Temple's inequality by Wick ordering in two dimensions

(a) A particle in two dimensions has H = −∇² + V with V = x⁴/2 + x²y²/2 + y⁴/5 + 4y² (ħ²/2m = 1). E₀ is its lowest energy. Enclose E₀ from the mean and variance of H in a Gaussian.
(b) As in (a), with V = x⁴/2 + x²y²/2 + y⁴/5 + x² + 4y².

Bounds are rounded outwards (lower ones down, upper ones up), and energy variances are rounded up. Gaps and percentages come from the rounded numbers as printed.

(a) The ground state is unchanged by every reversal of coordinates that keeps V; let E₁ be the next such level. With V₀ = 9x²/4 + 4y²,
  V − V₀ = (1/2)(x² + y²/2 − 9/4)² + (3/40)(y² + 5/6)² + y² − 31/12
V₀'s first such excited state is the one that grows as x² times its Gaussian, at 3/2 + 2 + 3 + 3 = 19/2, so E₁ ≥ 19/2 − 31/12 > 69/10 = ρ. If E₁ ≥ ρ, then (H − E₀)(H − ρ) ≥ 0, so a state of mean energy η < ρ and variance σ² gives Temple's bounds η − σ²/(ρ − η) ≤ E₀ ≤ η.

If a Gaussian φ² gives x the variance α, the Wick powers :x²: = x² − α, :x³: = x³ − 3αx and :x⁴: = x⁴ − 6αx² + 3α² are orthogonal, with ⟨(:xⁿ:)²⟩ = n!αⁿ. Mixed powers are their products. In them, the constant term of Hφ/φ is η and the rest gives σ².

Take φ = e^(−x²/2 − y²), with variances (1/2, 1/4). Then
  Hφ/φ = x⁴/2 + x²y²/2 + y⁴/5 − x² + 3
    = (1/2):x⁴: + (1/2):x²y²: + (1/5):y⁴: + (5/8):x²: + (11/20):y²: + 119/40
  σ² = (1/2)²(3/2) + (1/2)²(1/16) + (1/5)²(3/32) + (5/8)²(1/2) + (11/20)²(1/8) ≤ 0.628
with 60% of that from :x⁴:. So η = 119/40 and E₀ ≥ 119/40 − 0.628/(69/10 − 119/40) = 563/200 = 2.815.

Take φ = e^(−5x²/8 − y²), with variances (2/5, 1/4). Then
  Hφ/φ = x⁴/2 + x²y²/2 + y⁴/5 − 25x²/16 + 13/4
    = (1/2):x⁴: + (1/2):x²y²: + (1/5):y⁴: − (19/80):x²: + (1/2):y²: + 1181/400
  σ² = (1/2)²(384/625) + (1/2)²(1/25) + (1/5)²(3/32) + (19/80)²(8/25) + (1/2)²(1/8) ≤ 0.217
with 71% of that from :x⁴:. So η = 1181/400 and E₀ ≥ 1181/400 − 0.217/(69/10 − 1181/400) > 2.897.

So 2.897 ≤ E₀ ≤ 2.953, a gap of 1.9% of the zero-point energy. Numerically (uncertified) E₀ ≈ 2.9304. On the same scale the lower bounds 2.815 and 2.897 miss it by 3.9% and 1.1%, and the upper bounds 2.975 and 2.953 by 1.5% and 0.77%.

(b) With V₀ = 9x²/4 + 4y²,
  V − V₀ = (1/2)(x² − 5/4)² + y⁴/5 + x²y²/2 − 25/32
V₀'s first such excited state is the one that grows as x² times its Gaussian, at 3/2 + 2 + 3 + 3 = 19/2, so E₁ ≥ 19/2 − 25/32 > 87/10 = ρ.

Take φ = e^(−3x²/4 − y²), with variances (1/3, 1/4). Then
  Hφ/φ = x⁴/2 + x²y²/2 + y⁴/5 − 5x²/4 + 7/2
    = (1/2):x⁴: + (1/2):x²y²: + (1/5):y⁴: − (1/8):x²: + (7/15):y²: + 799/240
  σ² = (1/2)²(8/27) + (1/2)²(1/36) + (1/5)²(3/32) + (1/8)²(2/9) + (7/15)²(1/8) ≤ 0.116
with 64% of that from :x⁴:. So η = 799/240 and E₀ ≥ 799/240 − 0.116/(87/10 − 799/240) > 3.3075.

Take φ = e^(−3x²/4 − 21y²/20), with variances (1/3, 5/21). Then
  Hφ/φ = x⁴/2 + x²y²/2 + y⁴/5 − 5x²/4 − 41y²/100 + 18/5
    = (1/2):x⁴: + (1/2):x²y²: + (1/5):y⁴: − (11/84):x²: + (89/2100):y²: + 7334/2205
  σ² = (1/2)²(8/27) + (1/2)²(100/3969) + (1/5)²(5000/64827) + (11/84)²(2/9) + (89/2100)²(50/441) ≤ 0.0875
with 85% of that from :x⁴:. So η = 7334/2205 and E₀ ≥ 7334/2205 − 0.0875/(87/10 − 7334/2205) > 3.3097.

So 3.3097 ≤ E₀ ≤ 3.3261, a gap of 0.49% of the zero-point energy. Numerically (uncertified) E₀ ≈ 3.31938. On the same scale the lower bounds 3.3075 and 3.3097 miss it by 0.36% and 0.29%, and the upper bounds 3.3292 and 3.3261 by 0.30% and 0.20%.